Width of the third band of the optical superlattice 2 cos 2x + 3 cos 4x

An atom on the infinite line has H = −d²/dx² + V with V = 2 cos 2x + 3 cos 4x, of period π, in recoil units. Bound the width of band 3, counting the lowest as 1.

Bounds are rounded outwards (lower ones down, upper ones up). Percentages, and bounds on the width for this V, come from the printed numbers.

V is even, so by Floquet theory gap n lies between the levels aₙ and bₙ that grow out of cos nx and sin nx. Band 3 runs from max(a₂, b₂) to min(a₃, b₃), and bounding all four as below shows that these are a₂ and b₃. Subdividing the period proves V ≥ v = −3.17, against −5 from the amplitudes alone.

a₂ is the second level among 1, cos 2x, cos 4x, …, where
V × 1 = 2 cos 2x + 3 cos 4x
V cos 2x = 1 + 1.5 cos 2x + cos 4x + 1.5 cos 6x
V cos 4x = 1.5 + cos 2x + cos 6x + 1.5 cos 8x
Twice the mean of f(H − E)g, for f and g up to cos 4x, is the matrix

  [−2E, 2, 3]
  [2, 5.5 − E, 1]
  [3, 1, 16 − E]

At E = 5.65 its pivots in Gaussian elimination (exact in sign) are −11.3, 0.204 and −0.344. As two are negative, min–max gives a₂ < 5.65. On the omitted waves H − E ≥ q² + v − E, where q ≥ 6 is the wave number. So the Schur complement is at least the matrix minus Σ uuᵀ/(q² + v − E), with u each wave's column of couplings. For the lower bound take E = 5.57:

omitted | u | denominator
cos 6x | (0, 1.5, 1) | 36 − 3.17 − 5.57 = 27.26
cos 8x | (0, 0, 1.5) | 64 − 3.17 − 5.57 = 55.26

The entries that change are
(2, 2): −0.07 − 2.25/27.26 ≈ −0.15254
(2, 3): 1 − 1.5/27.26 ≈ 0.94497
(3, 3): 10.43 − 1/27.26 − 2.25/55.26 ≈ 10.35260

The pivots become −11.1, 0.207 and 0.503. As only one is negative, a₂ ≥ 5.57.

b₃ is the second level among sin x, sin 3x, sin 5x, …, where
V sin x = −sin x − 0.5 sin 3x + 1.5 sin 5x
V sin 3x = −0.5 sin x + sin 5x + 1.5 sin 7x
V sin 5x = 1.5 sin x + sin 3x + sin 7x + 1.5 sin 9x
Up to sin 5x the matrix is

  [−E, −0.5, 1.5]
  [−0.5, 9 − E, 1]
  [1.5, 1, 25 − E]

At E = 8.98 its pivots are −8.98, 0.0478 and −1.29. As two are negative, b₃ < 8.98. For the lower bound take E = 8.91:

omitted | u | denominator
sin 7x | (0, 1.5, 1) | 49 − 3.17 − 8.91 = 36.92
sin 9x | (0, 0, 1.5) | 81 − 3.17 − 8.91 = 68.92

The entries that change are
(2, 2): 0.09 − 2.25/36.92 ≈ 0.029
(2, 3): 1 − 1.5/36.92 ≈ 0.959
(3, 3): 16.09 − 1/36.92 − 2.25/68.92 ≈ 16.030

The pivots become −8.91, 0.0571 and 2.87. As only one is negative, b₃ ≥ 8.91.

So 3.26 ≤ b₃ − a₂ ≤ 3.41. With other numbers of waves in each sector:

waves | a₂ | b₃ | uncertainty/width | time
2 | [5.48, 5.85] | [8.90, 9.03] | 15% | 3 ms
3 | [5.578, 5.645] | [8.919, 8.977] | 3.7% | 2 ms
4 | [5.5851, 5.5862] | [8.92430, 8.92453] | 0.040% | 2 ms
5 | [5.585180, 5.585223] | [8.924311, 8.924337] | 0.0021% | 2 ms
6 | [5.58518232, 5.58518267] | [8.92431240, 8.92431247] | 1.3×10⁻⁵% | 2 ms

The width therefore lies in [3.33912973, 3.33913015], about 67% of the free value 9 − 4.

A band's Wannier function is centred on x = 0 if its two edges have the same parity, and on π/2 otherwise (Kohn, Zak). Certified with up to 24 waves, and rounded outwards:

band | bottom | top | centre
1 | a₀ ≥ −0.554 | b₁ ≤ −0.124 | π/2
2 | a₁ ≥ 1.140 | b₂ ≤ 2.366 | π/2
3 | a₂ ≥ 5.585 | b₃ ≤ 8.925 | π/2
4 | a₃ ≥ 9.626 | b₄ ≤ 15.970 | π/2
5 | a₄ ≥ 16.295 | b₅ ≤ 25.062 | π/2

Changing one amplitude:

amplitude of cos 4x | width of band 3
−3 | [3.57, 3.58]
0 | [4.67, 4.68]
1.5 | [3.94, 3.95]
3 | [3.33, 3.34]
6 | [2.48, 2.49]
9 | [1.98, 1.99]